Enclosing the natural occupation numbers of H₂BCH₂⁻

H₂BCH₂⁻ has the twofold axis z pointing from B to C, and its two ends twisted by τ from the planar (yz) form. It has B–H = 1.24 Å, B–C = 1.46 Å, C–H′ = 1.11 Å, ∠HBC = 122°, ∠H′CB = 124° and τ = 0°. Ĥ is the Coulomb Hamiltonian of 8 electrons (8 more are frozen) in 9 orbitals: 1b₂² 5a₁² 2b₂² 1b₁² of Hartree–Fock (RHF) in aug-cc-pVDZ, and the lowest 5 of the 6 virtual combinations closest to the STO-3G space. Its rounded integrals define a finite-basis problem, not the continuum one. Energies are in mEh, with totals counted from E(RHF) = −64.841 Eh. The Fock levels are 1b₂ −330, 5a₁ −257 (36% on C), 2b₂ −211 (53% on H), 1b₁ −70 (67% on C), 2b₁ 557 (68% on B), 3b₂ 785 (29% on H′), 6a₁ 849, 7a₁ 864 (35% on B) and 4b₂ 1061 (35% on B). Percentages are uncertified weights of orbitals on sets of like atoms and, below, of vectors in excitations i → a of the RHF determinant (only the largest are listed).

ψ is the lowest of 1408 ¹A₁ states (in C₂v), and n₁ ≥ … ≥ n₉ are the eigenvalues of its spin-summed one-electron density matrix. Given sharp floors L under its energy and β under the next level, bound them from the energies E and occupations of trial states φ: Ritz vectors in the Hartree–Fock determinant's Krylov spaces. Bounds are rounded outwards. Widths are taken from the printed bounds; other table entries, intermediate steps and diagnostics use unrounded values.

As an exception, sums of occupations come from their rounded bounds. The margin (±) from Weyl's inequality is rounded up.

The second ¹A₁ level (91% 1b₁ → 2b₁), rounded down, is β = 366. A verified Cholesky factorization of Ĥ − β plus a rank-one term proves that only ψ lies below it (this step needs the whole matrix, and is not timed below). A converged Temple bound gives L ≈ −42.887. By Eckart, the angle between φ and ψ has sin²θ ≤ (E − L)/(β − L). Half of any orbital's occupation is a probability, sin²α, and no measurement separates two states by more than their angle, so α moves by at most θ. By min–max this holds for each n_k.

Krylov 4 lies 0.40259 above L, so θ ≤ arcsin √(0.40259/408.887) ≈ 0.03139. Its n₅ = 0.0261 has α = 0.1145, so ψ's lies between 2 sin²(0.1145 − θ) and 2 sin²(0.1145 + θ), in [0.013, 0.043]. Its n₄ = 1.9736 has α = 1.4557, so ψ's lies between 2 sin²(1.4557 − θ) and 2 sin²(1.4557 + θ), in [1.957, 1.987]. Weyl's inequality with the trace distance gives only n₅ = 0.0261 ± 0.0628, which does not even prove it positive. The last column divides by the uncertified true n₅ = 0.0309.
φ | dimension | ms to find φ | E − L | θ ≤ | true θ (uncertified) | n₄ of φ | of ψ | n₅ of φ | of ψ | width/n₅
RHF | 1 | <0.1 | 42.9 | 0.330 | 0.19 | 2 | [1.790, 2] | 0 | [0, 0.210] | 6.8
Krylov 2 | 2 | 2 | 4.53 | 0.106 | 0.073 | 1.9829 | [1.922, 2] | 0.0137 | [0, 0.071] | 2.3
Krylov 4 | 4 | 4 | 0.403 | 0.0314 | 0.024 | 1.9736 | [1.957, 1.987] | 0.0261 | [0.013, 0.043] | 0.97
Krylov 6 | 6 | 5 | 0.0706 | 0.0132 | 0.012 | 1.9690 | [1.962, 1.976] | 0.0308 | [0.024, 0.038] | 0.45
Krylov 8 | 8 | 6 | 0.0166 | 0.00638 | 0.0047 | 1.9686 | [1.9653, 1.9717] | 0.0312 | [0.0280, 0.0345] | 0.21
Krylov 12 | 12 | 9 | 4.88×10⁻⁵ | 0.000346 | 0.00018 | 1.9688 | [1.96866, 1.96902] | 0.0309 | [0.03076, 0.03111] | 0.011

With Krylov 12's θ ≤ 0.000346:
occupation | φ's natural orbital | in φ | α | in ψ
n₁ | 100% 5a₁ | 1.99222 | 1.50840 | [1.99213, 1.99232]
n₂ | 73% 2b₂ | 1.98643 | 1.48833 | [1.98631, 1.98655]
n₃ | 73% 1b₂ | 1.98500 | 1.48409 | [1.98488, 1.98513]
n₄ | 100% 1b₁ | 1.96884 | 1.44565 | [1.96866, 1.96902]
n₅ | 100% 2b₁ | 0.03094 | 0.12469 | [0.03076, 0.03111]
n₆ | 94% 3b₂ | 0.01327 | 0.08154 | [0.01315, 0.01339]
n₇ | 94% 4b₂ | 0.00868 | 0.06593 | [0.00859, 0.00878]
n₈ | 81% 7a₁ | 0.00853 | 0.06536 | [0.00844, 0.00863]
n₉ | 81% 6a₁ | 0.00608 | 0.05517 | [0.00600, 0.00616]

The weak occupations, from n₅ on, add up to [0.0669, 0.0681], while 8 less the others gives [0.0669, 0.0681]. Between 0.02 and 1.98, a common rule for choosing active orbitals, lie n₄ to n₅, and provably no others. Lowering L by 0.1 would widen n₅ to [0.023, 0.040], by 1 to [0.011, 0.061] and by 10 to [0, 0.153].